How a Zeeman field on C2 polarizes the rest of divinyl ketone

Divinyl ketone, C₅H₆O, is the planar all-trans zigzag CH₂–CH–C(O)–CH–CH₂, numbered 1 to 5 in that order, with O6 on C3. Its chain bonds lie in the yz plane at ±30° to +y, with the even atoms towards +z, and all its angles are 120°. Its bonds, and their symmetric copies, are C1–C2 = 1.34, C2–C3 = 1.50, C3–O6 = 1.22 and C–H = 1.09 Å. Ĥ is the Coulomb Hamiltonian of 6 π electrons (38 more are frozen) in 6 orbitals: π₁² π₂² π₃² of Hartree–Fock (RHF) in cc-pVDZ, and the 3 virtual π combinations closest to the STO-3G space. Its rounded integrals define a finite-basis problem, not the continuum one. Energies are in Eh, with totals counted from E(RHF) = −267.671 Eh. The Fock levels are π₁ −0.544 (45% on O6), π₂ −0.385 (26% each on C2 and C4), π₃ −0.379 (24% on O6), π₄ 0.161 (28% on C3), π₅ 0.276 (26% each on C1 and C5) and π₆ 0.402 (35% on C3). Percentages are uncertified weights of orbitals on atoms and, below, of vectors in excitations i → a of the RHF determinant (only the largest are listed).

ψ is the lowest of 95 ¹A₁ states (in C₂v), with energy E₀. Let O_b be the π spin S_z on atom b, in Löwdin-orthogonalized projections of the valence STO-3G functions. Adding −εO_a to Ĥ, where a is C2, changes ⟨O_b⟩ by εR_b to first order. Bound R_b, first when b is C3. Bounds are rounded outwards. Widths are taken from the printed bounds; other table entries, intermediate steps and diagnostics use unrounded values.

As an exception, the self-response's ratio to the uncoupled one comes from the printed numbers. Its range is rounded outwards.

R_b = 2⟨f|K⁻¹|g⟩, where K = Ĥ − E₀, and f and g are O_aψ and O_bψ, both triplets. An untimed diagonalization, then verified, supplies ψ and the gap in K ⪰ Δ for each symmetry in which f has a part:
symmetry | states | lowest state | Δ | f consists of | ‖f‖ | ‖g‖ | ⟨f, g⟩
³A₁ | 93 | 62% π₃ → π₄ | 0.187 | 47% π₂ → π₅ and 24% π₃ → π₆ | 0.2878 | 0.3882 | −0.0118
³B₂ | 96 | 49% π₂ → π₄ | 0.205 | 36% π₃ → π₅ and 32% π₂ → π₆ | 0.2873 | 0 | 0

For any x and y, with residuals r = f − Kx and s = g − Ky, J = ⟨f, y⟩ + ⟨x, s⟩ is off by ⟨r|K⁻¹|s⟩. As ‖2K⁻¹ − 1/Δ‖ ≤ 1/Δ, R_b lies in 2J + (⟨r, s⟩ ± ‖r‖‖s‖)/Δ, summed over symmetries (Barnsley–Robinson). With x = y = 0 this is (−0.01178 ± 0.2878×0.3882)/0.187 ≈ [−0.67, 0.54]. Taking x = f/ω, with f's mean excitation energy ω = 0.265 and 0.266, and y likewise, gives 0.0023 + (−0.01928 ± 0.1318×0.1760)/0.187 ≈ [−0.23, 0.03]. Later rows make J stationary in larger spaces: the span of O_cψ over all atoms c, or excitations of the determinant. Widths are relative to the uncertified R_b = −0.0887.
x and y | dimension | ms | 2J | centre shift | ± | R_b | relative width | R_a
x = y = 0 | 0 | 1 | 0 | −0.063 | 0.597 | [−0.67, 0.54] | 1360% | [0.00, 1.70]
x ∝ f, y ∝ g | 2 | 1 | 0.002 | −0.103 | 0.124 | [−0.23, 0.03] | 293% | [1.24, 1.59]
span of all O_cψ | 5 | 2 | −0.0867 | −0.0038 | 0.0135 | [−0.104, −0.077] | 30% | [1.406, 1.423]
singles | 9 | 2 | −0.055 | −0.072 | 0.476 | [−0.61, 0.35] | 1080% | [1.05, 2.60]
up to doubles | 54 | 1 | −0.051 | −0.078 | 0.468 | [−0.60, 0.34] | 1060% | [1.07, 2.63]
up to triples | 135 | 2 | −0.0873 | −0.007 | 0.0364 | [−0.131, −0.057] | 83% | [1.39, 1.52]
up to quadruples | 180 | 2 | −0.0871 | −0.0078 | 0.0297 | [−0.125, −0.065] | 68% | [1.400, 1.500]

Pooling the symmetries, with one gap and total norms, would make the doubles' interval 1.4 times as wide. The 5 vectors made from the correlated ψ give an interval 35 times narrower than the 54 excitations of the determinant.

For all atoms, beside the uncertified sum over uncoupled RHF orbitals:
b | bonds from C2 | ⟨f, g⟩ | uncoupled | x ∝ f, y ∝ g | span of all O_cψ | first of all the trial spaces to fix the sign
C2 | 0 | 0.1654 | 0.354 | [1.24, 1.59] | [1.406, 1.423] | x ∝ f, y ∝ g
C1 | 1 | −0.1589 | −0.343 | [−1.57, −1.38] | [−1.489, −1.469] | x ∝ f, y ∝ g
C3 | 1 | −0.0118 | −0.013 | [−0.23, 0.03] | [−0.104, −0.077] | span of all O_cψ
C4 | 2 | 0.0003 | 0.0004 | [−0.15, 0.19] | [0.001, 0.018] | span of all O_cψ
O6 | 2 | 0.0055 | 0.002 | [0.05, 0.25] | [0.143, 0.173] | x ∝ f, y ∝ g
C5 | 3 | −0.0004 | −0.001 | [−0.11, 0.09] | [−0.022, −0.002] | span of all O_cψ

The signs provably alternate with the number of bonds. By the best bounds on R_a, the self-response is 3.97 to 4.02 times the uncoupled one.